Barta bounds for the 7hδ level of PO²²⁺ at R = 2.5

An electron in ℝ³ has H = −½Δ − 15/r_A − 8/r_B in atomic units, with A and B fixed 2.5 apart. With ξ = (r_A+r_B)/2.5 and η = (r_B−r_A)/2.5, 7hδ is ρ²e^(2iφ)f(ξ)g(η), in cylindrical ρ and φ, where f has one node and g has 3 nodes. We enclose its energy E without any integral.

Bounds are rounded outwards (lower ones down, upper ones up). Gaps come from the printed bounds.

For E = −(8/25)p², 2r_Ar_B(H−E) acts on fg as the sum of
X = −(ξ²−1)∂² − 6ξ∂ + p²(ξ²−1) − 57.5ξ and Y = −(1−η²)∂² + 6η∂ + p²(1−η²) − 17.5η.
X's second eigenvalue α and Y's fourth β grow with p and cancel at 7hδ, so α + β ≥ 0 at some p proves E ≥ −(8/25)p². Barta's inequality, applied between the nodes, keeps them within the ranges of Xf/f and Yg/g for trial functions with the right numbers of nodes. These ratios have poles unless Xf and Yg vanish at the nodes.

From below, take p = 4.1715, t = (ξ−1)/(ξ+1) in [0,1), and f = (ξ+1)^(3.8921) e^(−4.1715ξ)h(t). Then Xf/f has the term (8.343×6.8921 − 57.5)ξ ≥ 0.0007903, and the rest is −44.1481 − 22.9326t − [t(1−t)²h″ + (3 − 10.9018t − 8.7842t²)h′]/h. Put h = (t−0.24665)exp(∫v dt) with v ≈ 0.7977, which makes Xf vanish at 0.24665. That makes the rest
−34.3782 − 3.2912t + 6.6843t² − 0.6363t³,
whose turning and end values are −34.3782 at t = 0, −34.7933 at 0.26 and −31.6214 at 1. Adding the ξ term's 0.0007903, α ≥ −34.793.
Put g = (η+0.3836)(η−0.3107)(η−0.7582)exp(∫v dη) with v = ℓ + (η+0.3836)(η−0.3107)(η−0.7582)(−0.0392), where ℓ ≈ 1.4742 + 1.2176η − 0.2740η² has the least degree that makes Yg vanish at −0.3836, 0.3107 and 0.7582. Then Yg/g = 17.4014 − 17.5η − 17.4014η² − (1−η²)(3.3872 + 3.1073η + 0.6550η² − 0.7204η³ − 0.0349η⁴ + 0.0194η⁵ + 0.0015η⁶) + 6η(1.4706 + 1.2245η − 0.2471η² − 0.0392η³) − (−20.8455 − 11.6017η − 7.1793η² + 1.5363η³ + 0.2352η⁴), the last bracket coming from differentiating the factor (η+0.3836)(η−0.3107)(η−0.7582). That is
34.8597 − 0.1819η − 0.1430η² + 0.8088η³ + 0.2195η⁴ − 0.7398η⁵ − 0.0365η⁶ + 0.0194η⁷ + 0.0015η⁸,
whose turning and end values are 34.9949 at η = −1, 34.8098 at −0.73, 34.8853 at −0.24, 34.8125 at 0.35, 34.8793 at 0.82 and 34.8077 at 1. So β ≥ 34.807, α + β ≥ 0.014, and E ≥ −(8/25)(4.1715)² ≥ −5.569. Here and below, coefficients are shown rounded, but each step and value uses the exact ones.

From above, take p = 4.12, and f = (ξ+1)^(3.978) e^(−4.12ξ)h(t). Then Xf/f has the term (8.24×6.978 − 57.5)ξ ≤ −0.00128, and the rest is −44.713 − 23.780t − [t(1−t)²h″ + (3 − 10.524t − 8.956t²)h′]/h. Put h = (t−0.2505)exp(∫v dt) with v ≈ 0.704, which makes Xf vanish at 0.2505. That makes the rest
−34.850 − 5.442t + 5.892t² − 0.496t³,
whose turning and end values are −34.850 at t = 0, −36.160 at 0.49 and −34.896 at 1. Adding the ξ term's −0.00128, α ≤ −34.85.
Put g = (η+0.382)(η−0.309)(η−0.757)exp(∫v dη) with v = ℓ + (η+0.382)(η−0.309)(η−0.757)(−0.059), where ℓ ≈ 1.472 + 1.177η − 0.268η² has the least degree that makes Yg vanish at −0.382, 0.309 and 0.757. Then Yg/g = 16.974 − 17.5η − 16.974η² − (1−η²)(3.338 + 3.026η + 0.564η² − 0.713η³ − 0.088η⁴ + 0.027η⁵ + 0.003η⁶) + 6η(1.467 + 1.187η − 0.227η² − 0.059η³) − (−20.998 − 11.450η − 7.067η² + 1.445η³ + 0.354η⁴)
= 34.635 − 0.277η − 0.013η² + 0.929η³ − 0.055η⁴ − 0.740η⁵ − 0.092η⁶ + 0.027η⁷ + 0.003η⁸,
whose turning and end values are 34.539 at η = −1, 34.533 at −0.95, 34.694 at −0.33, 34.572 at 0.36, 34.608 at 0.72 and 34.417 at 1. So β ≤ 34.70, α + β ≤ −0.15, and E ≤ −(8/25)(4.12)² ≤ −5.43.

At p = 4.1715, α's floor −34.793 becomes −40.88 with the node 0.24665 at 0.23665 and −36.45 with the node 0.24665 at 0.25665. At p = 4.1715, β's floor 34.807 becomes 32.28 with the node −0.3836 at −0.4336, 25.95 with the node −0.3836 at −0.3336, 21.67 with the node 0.3107 at 0.2607, 27.14 with the node 0.3107 at 0.3607, 10.09 with the node 0.7582 at 0.7082, 15.94 with the node 0.7582 at 0.8082 and 34.74 without the coefficient −0.0392. Without (ξ+1)^(3.8921), Xf/f would fall like −32.471ξ and give no bound.

Tuning p, the nodes and the polynomials in the two exponents, of the listed degrees in t and η, gives these bounds on E. It starts from a fit to the finite-difference results below. The slack is how far the floors lie under α and β at the true p.
degrees | lower | upper | gap/(−E) | slack under α, β | time
1, 3 | −5.57 | −5.44 | 2.3% | 0.1, 0.06 | 0.1 s
1, 4 | −5.57 | −5.45 | 2.2% | 0.1, 0.03 | 0.1 s
2, 5 | −5.5526 | −5.5467 | 0.11% | 0.04, 0.002 | 0.1 s
2, 6 | −5.5526 | −5.5469 | 0.10% | 0.04, 0.002 | 0.1 s
3, 7 | −5.54866 | −5.54812 | 0.0097% | 0.0004, 0.0003 | 0.1 s
4, 9 | −5.548590 | −5.548567 | 0.00041% | 0.0001, 1×10⁻⁵ | 0.2 s
5, 11 | −5.5485772 | −5.5485749 | 4.1×10⁻⁵% | 5×10⁻⁶, <10⁻⁶ | 0.3 s

Finite differences, uncertified, give E ≈ −5.54858 and α = −β ≈ −34.81, with f vanishing at t ≈ 0.248 and g vanishing at η ≈ −0.384, 0.310 and 0.758.